A waveguide of width 4 with two bulges

x | 0 | 1 | 3 | 9 | 11 | 13 | 15 | 17 | 19
ceiling | 4 | 5 | 5 | 5 | 4 | 5 | 4 | 4 | 2
floor | 0 | 1 | 1 | 0 | −1 | −3 | −2 | −3 | −2

Two hard walls run straight between these heights, and level beyond them. Bound the eigenvalues λₙ of −∇² below the continuum.

Bounds are rounded outwards (lower ones down, upper ones up), and all levels with the potential V are rounded down. Gaps and percentages come from the printed numbers.

The continuum's edge is π²/16 = 0.6168503. A cross-section of width w costs at least V = π²/w², so the lowest level of −f″ + Vf is a lower bound. Trial states f(x) times the local transverse ground state instead see W = V + (π²(a² + ab + b²)/3 + (a − b)²/4)/w², where a and b are the floor's and ceiling's slopes. So every level of −f″ + Wf is an upper bound (Born–Huang).

x | w | a, b | Ww²
0 to 1 | 4 | 1, 1 | 2π² = 19.74
1 to 3 | 4 | 0, 0 | π² = 9.870
3 to 9 | 4 to 5 | −1/6, 0 | 109π²/108 + 1/144 = 9.968
9 to 11 | 5 | −1/2, −1/2 | 5π²/4 = 12.34
11 to 13 | 5 to 8 | −1, 1/2 | 5π²/4 + 9/16 = 12.90
13 to 15 | 8 to 6 | 1/2, −1/2 | 13π²/12 + 1/4 = 10.94
15 to 17 | 6 to 7 | −1/2, 0 | 13π²/12 + 1/16 = 10.75
17 to 19 | 7 to 4 | 1/2, −1 | 5π²/4 + 9/16 = 12.90

At the energy edge − κ², the solution that decays on the left starts with f′/f = κ. By Sturm, a level lies lower exactly if f has a node or ends with f′/f < −κ. In unit steps, integrate with each step's least V at κ = 0.6, and with its largest W at κ = 0.47. The integration carries unrounded values.

to x | w there | least V | f′/f | largest W | f′/f
1 | 4 | 0.617 | 0.600 | 1.234 | 0.826
2 | 4 | 0.617 | 0.600 | 0.617 | 0.583
3 | 4 | 0.617 | 0.600 | 0.617 | 0.511
4 | 25/6 | 0.568 | 0.572 | 0.623 | 0.490
5 | 13/3 | 0.526 | 0.537 | 0.574 | 0.450
6 | 9/2 | 0.487 | 0.501 | 0.531 | 0.405
7 | 14/3 | 0.453 | 0.466 | 0.492 | 0.358
8 | 29/6 | 0.422 | 0.432 | 0.458 | 0.310
9 | 5 | 0.395 | 0.399 | 0.427 | 0.260
10 | 5 | 0.395 | 0.384 | 0.493 | 0.283
11 | 5 | 0.395 | 0.377 | 0.493 | 0.296
12 | 13/2 | 0.234 | 0.256 | 0.516 | 0.321
13 | 8 | 0.154 | 0.119 | 0.305 | 0.171
14 | 7 | 0.154 | 0.011 | 0.223 | −0.011
15 | 6 | 0.201 | −0.045 | 0.304 | −0.107
16 | 13/2 | 0.234 | −0.072 | 0.299 | −0.233
17 | 7 | 0.201 | −0.138 | 0.255 | −0.505
18 | 11/2 | 0.201 | −0.227 | 0.426 | −0.950
19 | 4 | 0.326 | −0.204 | 0.806 | −3.646

The first ends above −0.6 with no node, so no level is below 0.2568. The second ends below −0.47, so λ₁ ≤ 0.3960. These and finer steps give these levels, where with V only the first is a bound:

step | levels with V | with W
1 | 0.2683, 0.4500, 0.5666 | 0.3880, 0.5533
1/4 | 0.2900, 0.4706, 0.5829 | 0.3513, 0.5322
1/32 | 0.2972, 0.4771, 0.5881 | 0.3421, 0.5258, 0.6167750

Cutting off a lead 1.5 widths down with a Robin wall of coefficient κ leaves a tail that costs at least its threshold minus κ². So λₙ is at least the smaller of that and the cut region's n-th level, which finite elements bound by Lehmann–Goerisch. The same functions, with tails that decay at the rate κ, give upper bounds. Binding is the edge minus the upper bound.

n | κ | lower | upper | binding/edge | gap/binding
1 | 0.5392 | 0.326022 | 0.326024 | 47.1% | 0.00069%
2 | 0.3292 | 0.508392 | 0.508397 | 17.6% | 0.0046%
3 | 0.1141 | 0.603805 | 0.603812 | 2.11% | 0.054%

Neumann cuts at x = 0 and 19 leave level 4 at or above 0.7318, so exactly three levels lie below the edge. Of the binding energies of the first three, in steps of 1/32, V gives 110%, 129% and 221%, and W gives 94%, 84% and 1%.